Free energy of a mixed-spin Heisenberg cluster of five sites

Quantum spins a, d of size 5/2 and b, c, e of size 3/2 have H = ΣJ S·S′ = a·b + a·e + c·d + d·e + 2 (a·d + b·c). With ħ and Boltzmann's constant 1, bound F = −T ln Z at T = 8.

Bounds are rounded outwards (lower ones down, upper ones up), and the gaps between them come from the printed numbers.

There are 6² × 4³ = 2304 states. With X = S(S + 1) = 35/4 and 15/4, the means mₙ of Hⁿ over them are m₁ = 0, m₂ = ΣJ²XX′/3 = (4×(15/4)×(35/4) + 4×(35/4)² + 4×(15/4)²)/3 = 1975/12 and, with one triangle, ade, m₃ = (2/3)ΣΠ(JX) − ΣJ³XX′/6 = (2/3)(18375/32) − (3425/4)/6 = 11525/48. Exact integer traces give the next ones as 3277495/48, 11420875/48, 10441838635/256, 176513082865/768.

Adding angular momenta, a·b ≥ −21/4, 2 a·d ≥ −35/2, e·(a + d) ≥ −9, 2 b·c ≥ −15/2 and c·d ≥ −21/4, so H ≥ −89/2. Parallel spins give the ceiling 32.

Z/2304 is the mean over the spectrum of φ(x) = exp(−(1/8)x), whose derivatives alternate in sign. A Gauss, Radau or Lobatto rule replaces the spectrum by a few weighted nodes with the same first K moments. It fixes none, one or both of those two ends as nodes, and the others are the roots of an orthogonal polynomial. By Hermite's remainder it overestimates Z if it has a node at −89/2, and otherwise underestimates it.
K = 2: Radau gives 0.0767348 φ(−89/2) + 0.923265 φ(1975/534) ≈ 19.99 + 0.58, so F ≥ −86.130.
   Radau gives 0.86153 φ(−5.1432) + 0.1385 φ(32) ≈ 1.6386 + 0.0025, so F ≤ −65.902.
K = 3: Lobatto gives 0.032533 φ(−89/2) + 0.8725 φ(−1.824) + 0.09498 φ(32) ≈ 8.474 + 1.096 + 0.002, so F ≥ −80.010.
   Gauss, from the roots of 948x² − 1383x − 156025, gives 0.5284 φ(−12.12) + 0.4716 φ(13.58) ≈ 2.4039 + 0.0864, so F ≤ −69.238.
K = 4: Radau, from the roots of x² − 7.33106x − 142.865, gives 0.010038 φ(−89/2) + 0.62224 φ(−8.8365) + 0.36772 φ(16.17) ≈ 2.6146 + 1.8779 + 0.0487, so F ≥ −74.045.
   Radau, from the roots of x² + 8.31207x − 114.329, gives 0.364847 φ(−15.6278) + 0.5924 φ(7.316) + 0.04275 φ(32) ≈ 2.5733 + 0.2374 + 0.0008, so F ≤ −70.208.
K = 5: Lobatto, from the roots of x² + 2.845x − 124.3, gives 0.004389 φ(−89/2) + 0.45868 φ(−12.662) + 0.5039 φ(9.817) + 0.03300 φ(32) ≈ 1.1432 + 2.2330 + 0.1477 + 0.0006, so F ≥ −72.018.
   Gauss, from the roots of x³ − 2.41913x² − 411.344x + 158.045, gives 0.215817 φ(−19.3085) + 0.5997 φ(0.3835) + 0.1845 φ(21.34) ≈ 2.411 + 0.572 + 0.013, so F ≤ −70.717.
K = 6: Radau, from the roots of x³ − 9.94201x² − 356.193x + 1232.80, gives 0.001801 φ(−89/2) + 0.3018749 φ(−16.38636) + 0.5572 φ(3.262) + 0.1391 φ(23.07) ≈ 0.4691 + 2.3409 + 0.3706 + 0.0078, so F ≥ −71.216.
   Radau, from the roots of x³ + 11.58337x² − 294.9539x − 1442.850, gives 0.132674 φ(−22.0069) + 0.535348 φ(−4.41766) + 0.31113 φ(14.84) + 0.020851 φ(32) ≈ 2.0772 + 0.9299 + 0.0487 + 0.0004, so F ≤ −70.876.

Twenty traces took 2 s. Gaps are relative to −T ln 2304 − F, which is 9.00 at the last row's midpoint, and K = 11 is skipped.
K | F ≥ | F ≤ | gap
6 | −71.216 | −70.876 | 3.8%
7 | −71.005 | −70.924 | 0.90%
8 | −70.956 | −70.938 | 0.20%
9 | −70.9441 | −70.9408 | 0.037%
10 | −70.94212 | −70.94151 | 0.0068%
12 | −70.941646 | −70.941630 | 0.00018%
13 | −70.9416350 | −70.9416331 | 2.1×10⁻⁵%
For the lower bound at K = 6, the bond-by-bond floor −46 gives −71.244, and the floor −31.36 from a certified diagonalization gives −71.026.

The susceptibility has χT = tr M²e^(−H/T)/Z, with M = ΣSᶻ. The same rules bound that trace, on the spectrum weighted by M², and it is divided by the opposite bound on Z. The mean of M² over all states is ΣX/3 = 115/12, that of M²H is (2/9)ΣJXX′ = 625/9, and higher powers of H give 24175/12, 19212715/576, 145003075/144, 12762716975/576. With K = 12:
T | F ≥ | F ≤ | χT ≥ | χT ≤
32 | −250.275 | −250.274 | 7.637 | 7.638
16 | −128.758 | −128.757 | 6.141 | 6.142
8 | −70.942 | −70.941 | 4.219 | 4.220
4 | −45.96 | −45.94 | 2.51 | 2.54
2 | −38.28 | −36.58 | 0.63 | 6.04